A sum of squares for three coupled anharmonic coordinates

(a) A particle in three dimensions has H = −∇² + V with V = 9x²z² + z⁴/2 + x²/2 − xy + y² (ħ²/2m = 1). E₀ is its lowest energy. Enclose E₀ between a sum of squares and a Gaussian.
(b) As in (a), with V = 9x²z² + z⁴/2 + x² − xy + y².
(c) As in (a), with V = 9x²z² + z⁴/2 + 4x² − xy + y².

Bounds are rounded outwards (lower ones down, upper ones up). Gaps and percentages come from the rounded numbers as printed.

(a) For any real vector field W, H = ΣAᵢ†Aᵢ + U with Aᵢ = ∂ᵢ + Wᵢ and U = V + div W − |W|². So E₀ ≥ min U.

W = (2x/5, 2y/5, 2z/5) has div W = 6/5 and |W|² = 4x²/25 + 4y²/25 + 4z²/25, so
  U = 9x²z² + z⁴/2 + 17x²/50 − xy + 21y²/25 − 4z²/25 + 6/5
    = (1/2)(z² − 4/25)² + 9x²z² + (17/50)(x − 25y/17)² + 89y²/850 + 742/625
and E₀ ≥ 742/625 > 1.18.

W = (2x/5, 2y/5, 4z/5) has div W = 8/5 and |W|² = 4x²/25 + 4y²/25 + 16z²/25, so
  U = 9x²z² + z⁴/2 + 17x²/50 − xy + 21y²/25 − 16z²/25 + 8/5
    = (1/2)(z² − 16/25)² + 9x²z² + (17/50)(x − 25y/17)² + 89y²/850 + 872/625
and E₀ ≥ 872/625 > 1.39.

W = (3x/5 − 3y/10, 9y/10 − 3x/10, 4z/5) has div W = 23/10 and |W|² = 9x²/20 − 9xy/10 + 9y²/10 + 16z²/25, so
  U = 9x²z² + z⁴/2 + x²/20 − xy/10 + y²/10 − 16z²/25 + 23/10
    = (1/2)(z² − 16/25)² + 9x²z² + (1/20)(x − y)² + y²/20 + 2619/1250
and E₀ ≥ 2619/1250 > 2.09.

Upper bound. Let ψ² be Gaussian with covariance C = [[α, κ, 0], [κ, β, 0], [0, 0, δ]] and mean 0, so that its kinetic energy is tr C⁻¹/4. Here ⟨V⟩ = 9αδ + 3δ²/2 + α/2 − κ + β. With α = 1/4, β = 1/2, δ = 1/4 and κ = 0, E₀ ≤ (1 + 1/2 + 1) + (9/16 + 3/32 + 1/8 + 1/2) = 121/32 < 3.79.

So 2.09 ≤ E₀ ≤ 3.79, a gap of 47% of the zero-point energy. Numerically (uncertified) E₀ ≈ 3.604. On the same scale the lower bounds 1.18, 1.39 and 2.09 miss it by 67%, 61% and 42%, and the upper by 5.2%.

(b) W = (2x/3, 2y/3, 2z/3) has div W = 2 and |W|² = 4x²/9 + 4y²/9 + 4z²/9, so
  U = 9x²z² + z⁴/2 + 5x²/9 − xy + 5y²/9 − 4z²/9 + 2
    = (1/2)(z² − 4/9)² + 9x²z² + (5/9)(x − 9y/10)² + 19y²/180 + 154/81
and E₀ ≥ 154/81 > 1.90.

W = (11x/12 − y/4, 11y/12 − x/4, 5z/6) has div W = 8/3 and |W|² = 65x²/72 − 11xy/12 + 65y²/72 + 25z²/36, so
  U = 9x²z² + z⁴/2 + 7x²/72 − xy/12 + 7y²/72 − 25z²/36 + 8/3
    = (1/2)(z² − 25/36)² + 9x²z² + (7/72)(x − 3y/7)² + 5y²/63 + 6287/2592
and E₀ ≥ 6287/2592 > 2.42.

Upper bound. Here ⟨V⟩ = 9αδ + 3δ²/2 + α − κ + β. With α = 1/4, β = 1/2, δ = 1/4 and κ = 0, E₀ ≤ (1 + 1/2 + 1) + (9/16 + 3/32 + 1/4 + 1/2) = 125/32 < 3.91.

So 2.42 ≤ E₀ ≤ 3.91, a gap of 40% of the zero-point energy. Numerically (uncertified) E₀ ≈ 3.765. On the same scale the lower bounds 1.90 and 2.42 miss it by 50% and 36%, and the upper by 3.9%.

(c) W = (5x/6, 5y/6, 5z/6) has div W = 5/2 and |W|² = 25x²/36 + 25y²/36 + 25z²/36, so
  U = 9x²z² + z⁴/2 + 119x²/36 − xy + 11y²/36 − 25z²/36 + 5/2
    = (1/2)(z² − 25/36)² + 9x²z² + (119/36)(x − 18y/119)² + 985y²/4284 + 5855/2592
and E₀ ≥ 5855/2592 > 2.25.

W = (9x/5, 4y/5, 4z/5) has div W = 17/5 and |W|² = 81x²/25 + 16y²/25 + 16z²/25, so
  U = 9x²z² + z⁴/2 + 19x²/25 − xy + 9y²/25 − 16z²/25 + 17/5
    = (1/2)(z² − 16/25)² + 9x²z² + (19/25)(x − 25y/38)² + 59y²/1900 + 1997/625
and E₀ ≥ 1997/625 > 3.19.

Upper bound. Here ⟨V⟩ = 9αδ + 3δ²/2 + 4α − κ + β. With α = 1/6, β = 1/2, δ = 1/3 and κ = 0, E₀ ≤ (3/2 + 1/2 + 3/4) + (1/2 + 1/6 + 2/3 + 1/2) = 55/12 < 4.59.

So 3.19 ≤ E₀ ≤ 4.59, a gap of 31% of the zero-point energy. Numerically (uncertified) E₀ ≈ 4.488. On the same scale the lower bounds 2.25 and 3.19 miss it by 50% and 29%, and the upper by 2.3%.